Weighted cluster bounds for the attractive Hubbard model on the star lattice at n = 2/3

Spin-½ electrons move on an infinite two-dimensional lattice with sites A, B, C, D, E and F in each cell. Each cell's bonds, with the far end's cell offset in brackets, are of two types:
  α (in triangles): A–B, A–C, B–C, D–E, D–F, E–F, with t = 1
  β (between triangles): A–D, E–B(1,0), F–C(0,1), with t = 1.5
Each site has three bonds.

  H = −Σ_bonds t T_ij + Σ_sites U d_i,

with T_ij = Σ_σ (c†_iσ c_jσ + h.c.), n_i = n_i↑ + n_i↓ and d_i = n_i↑ n_i↓. Here U = −3. There are n = 2/3 electrons per site, or 4 per cell, and e is the ground-state energy per site. How well do clusters of 2 to 8 sites, and stars, bound e from below?

Bounds are rounded outwards (lower ones down, upper ones up), and levels are rounded down unless marked “about”. Unless stated otherwise, gaps and percentages come from the printed numbers.

Single bonds. Sharing each site's terms equally among its bonds writes H − μ Σ n_i, with μ = −3.8, as a sum of two-site operators h.
  α, 6 per cell: h = −T_12 − (d_1 + d_2) + (19/15)(n_1 + n_2). Its covalent and even ionic singlets form [[38/15, −2], [−2, 23/15]]. With N = 0 to 4 electrons the lowest levels are 0, 4/15, 61/30 − 0.5√17 ≥ −0.0283, 1.8 and 46/15.
  β, 3 per cell: h = −1.5 T_12 − (d_1 + d_2) + (19/15)(n_1 + n_2). Its covalent and even ionic singlets form [[38/15, −3], [−3, 23/15]]. The levels are 0, −7/30, 61/30 − 0.5√37 ≥ −1.0081, 1.3 and 46/15.
A cell has ⟨Σ n_i⟩ = 4, so e ≥ [6 × (−0.0283) + 3 × (−1.0081) − 3.8 × 4]/6 ≥ −3.0657.

Stars. Give each site its own terms, with μ = −2, and half of each of its bonds. Its neighbours then enter through a single orbital 2, with hopping ½√(Σt²).
  Σt² = 2 × 1² + 1.5², so h = −√1.0625 T_12 − 3 d_1 + 2 n_1, with lowest levels 0, 1 − 0.25√33 ≥ −0.4362, −1.0531, 1.5 − 0.25√21 ≥ 0.3543 and 1 for N = 0 to 4.
So e ≥ [6 × (−1.0531) − 2 × 4]/6 ≥ −2.3865.

Upper bounds come from trial states. Uncorrelated sites, filled at random so as to minimize just the on-site terms, have energy −1. A BCS state (on-site pair amplitudes up to 0.17) gives e ≤ −2.0153. Separate strips holding 8/9 of the bonds, in matrix-product states of bond dimension 120, give e ≤ −1.9991. A gap is the distance from a lower bound to −2.0153, relative to the energy −1 + 2.0153 = 1.0153 gained over the uncorrelated sites.

Anderson's clusters. Averaging a ground state over the lattice's symmetries keeps its energy and gives equivalent terms equal means. All sites are equivalent. So if a cluster operator h has the same total coefficient, for each type of term, as one cell of H − μ Σ n_i, then 6e − 4μ = ⟨h⟩, which is at least the lowest level λ of h over all sectors of particle number and Sᶻ. Each bound has its own best μ, and a cluster's means refer to a mixture of the lowest states of h with the right density. The table gives the lower bound on e when each total is shared equally, and when the shares are optimized. Sites are named by position, so B10 is site B of cell (1,0).
row | sites | shape | bonds | largest sector | equal weights | optimized | gap | seconds
(a) | A00 B00 D00 | path | 1α 1β | 9 | −2.9530 | −2.7354 | 71% | 0.1
(b) | A00 B00 C00 D00 | triangle, one dangling site | 3α 1β | 36 | −2.5495 | −2.3368 | 32% | 0.1
(c) | A00 D00 E00 F00 C01 | triangle, two dangling sites | 3α 2β | 100 | −2.3828 | −2.2313 | 21% | 0.2
(d) | A00 B00 C00 D00 E00 F00 | two triangles | 6α 1β | 400 | −2.5981 | −2.2373 | 22% | 0.6
(e) | A00 D00 E00 F00 C01 B10 | triangle, three dangling sites | 3α 3β | 400 | −2.3099 | −2.1785 | 16% | 0.5
(f) | A00 B00 C00 D00 E00 F00 C01 | two triangles, one dangling site | 6α 2β | 1225 | −2.4493 | −2.2180 | 20% | 2
(g) | A00 B00 C00 D00 E00 F00 C01 B10 | two triangles, two dangling sites | 6α 3β | 4900 | −2.3426 | −2.1732 | 16% | 7
With equal weights (d), (f) and (g) each lose to some smaller cluster. Optimized, (c) with 5 sites beats every equal-weight row. At equal size, optimized (e) beats (d) despite having fewer bonds.

Number the sites as listed, from 1. Row (a) has bonds α 12, β 13. Its optimized weights, at μ = −2.45, round to
  h = −6 T_12 − 4.5 T_13 − 12.62 d_1 − 4.11 d_2 − 1.27 d_3 + 10.81 n_1 + 3.21 n_2 + 0.68 n_3.
With 0, 1, 2, … electrons the lowest levels are about 0.00, −2.35, −6.612, −5.72, −6.01, 5.18, 11.40. The proved minimum gives e ≥ [−6.6122 − 2.45 × 4]/6 ≥ −2.7354.

Row (c) has bonds α 23 24 34, β 12 45. Its optimized weights, at μ = −2.18, round to
  h = −2.56(T_23 + T_34)/2 − 3.44 T_24 − 4.5(T_12 + T_45)/2 + 0.37(d_1 + d_5)/2 − 18.37(d_2 + d_4)/2 + 1.49(n_1 + n_5)/2 + 12.03(n_2 + n_4)/2 − 0.44 n_3.
The levels are about 0.00, −1.81, −4.673, −4.670, −4.667, −4.648, −4.631, −2.20, −0.15, 5.29, 8.16. The proved minimum gives e ≥ [−4.6732 − 2.18 × 4]/6 = −2.2322. A separate certificate, not shown, has less rounded coefficients, and its own minimum over all particle numbers gives −2.2313.

Row (e) has bonds α 23 24 34, β 12 36 45. Its optimized weights, at μ = −2.3, round to
  h = −6(T_23 + T_24 + T_34)/3 − 4.5(T_12 + T_36 + T_45)/3 + 0.54(d_1 + d_5 + d_6)/3 − 18.54(d_2 + d_3 + d_4)/3 + 1.48(n_1 + n_5 + n_6)/3 + 12.32(n_2 + n_3 + n_4)/3.
The levels are about 0.00, −1.21, −3.857, −3.865, −3.871, −3.867, −3.852, −2.68, −1.51, 2.12, 3.95, 7.75, 9.60. The proved minimum gives e ≥ [−3.8707 − 2.3 × 4]/6 ≥ −2.1785.

Row (g) has bonds α 12 13 23 45 46 56, β 14 58 67. In its certificate, at μ = −2.2, h is the sum over rows of the coefficient times the average of the operators.
operators | equal share | mean at equal shares (uncertified) | optimized coefficient, rounded
T_ij on α bonds, total −6:
  T_12, T_13 | 1/3 | 1.18 | −0.31
  T_23 | 1/6 | 0.89 | −0.05
  T_45, T_46 | 1/3 | 0.78 | −3.72
  T_56 | 1/6 | 0.78 | −1.92
T_ij on β bonds, total −4.5:
  T_14 | 1/3 | 0.89 | −1.75
  T_58, T_67 | 2/3 | 1.31 | −2.75
d_i, total −18:
  d_1 | 1/8 | 0.25 | −1.28
  d_2, d_3 | 1/4 | 0.09 | −0.02
  d_4 | 1/8 | 0.09 | −5.89
  d_5, d_6 | 1/4 | 0.26 | −11.07
  d_7, d_8 | 1/4 | 0.20 | 0.26
n_i, total 13.2:
  n_1 | 1/8 | 0.89 | 1.17
  n_2, n_3 | 1/4 | 0.46 | −0.08
  n_4 | 1/8 | 0.47 | 3.82
  n_5, n_6 | 1/4 | 0.87 | 7.37
  n_7, n_8 | 1/4 | 0.65 | 0.92
The levels are about 0.00, −1.22, −3.85, −4.02, −4.239, −4.237, −4.240, −4.233, −4.231, −4.201, −4.197, −3.09, −2.07, 1.32, 3.07, 6.67, 8.40. The proved minimum gives e ≥ [−4.2400 − 2.2 × 4]/6 ≥ −2.1734. A separate certificate with less rounded coefficients gives −2.1732. Equal weights let ⟨n_1⟩ exceed ⟨n_2⟩ by 0.43, and the optimum brings both to about 0.67.

Reweighting (g) gains 0.1694, or 52% of its gap at equal weights. By the unrounded bounds of separate runs, reweighting only T_ij gives 27% of that gain, only n_i gives 21% and only d_i gives 19%. Reweighting all but T_ij gives 36%, all but n_i gives 35% and all but d_i gives 49%.

The gap 0.1579 of (g) splits among the terms of H by the difference of their uncertified means:
term | coefficient per site | mean in the bound | in the best trial state | part of the gap
T_ij on α bonds | −1 | 0.9528 | 0.9070 | 0.046
T_ij on β bonds | −0.75 | 0.9315 | 0.9234 | 0.006
d_i | −3 | 0.1739 | 0.1386 | 0.106

Result: −2.1732 ≤ e ≤ −2.0153, a gap of 16%. The lower bound comes from the separate certificate for row (g).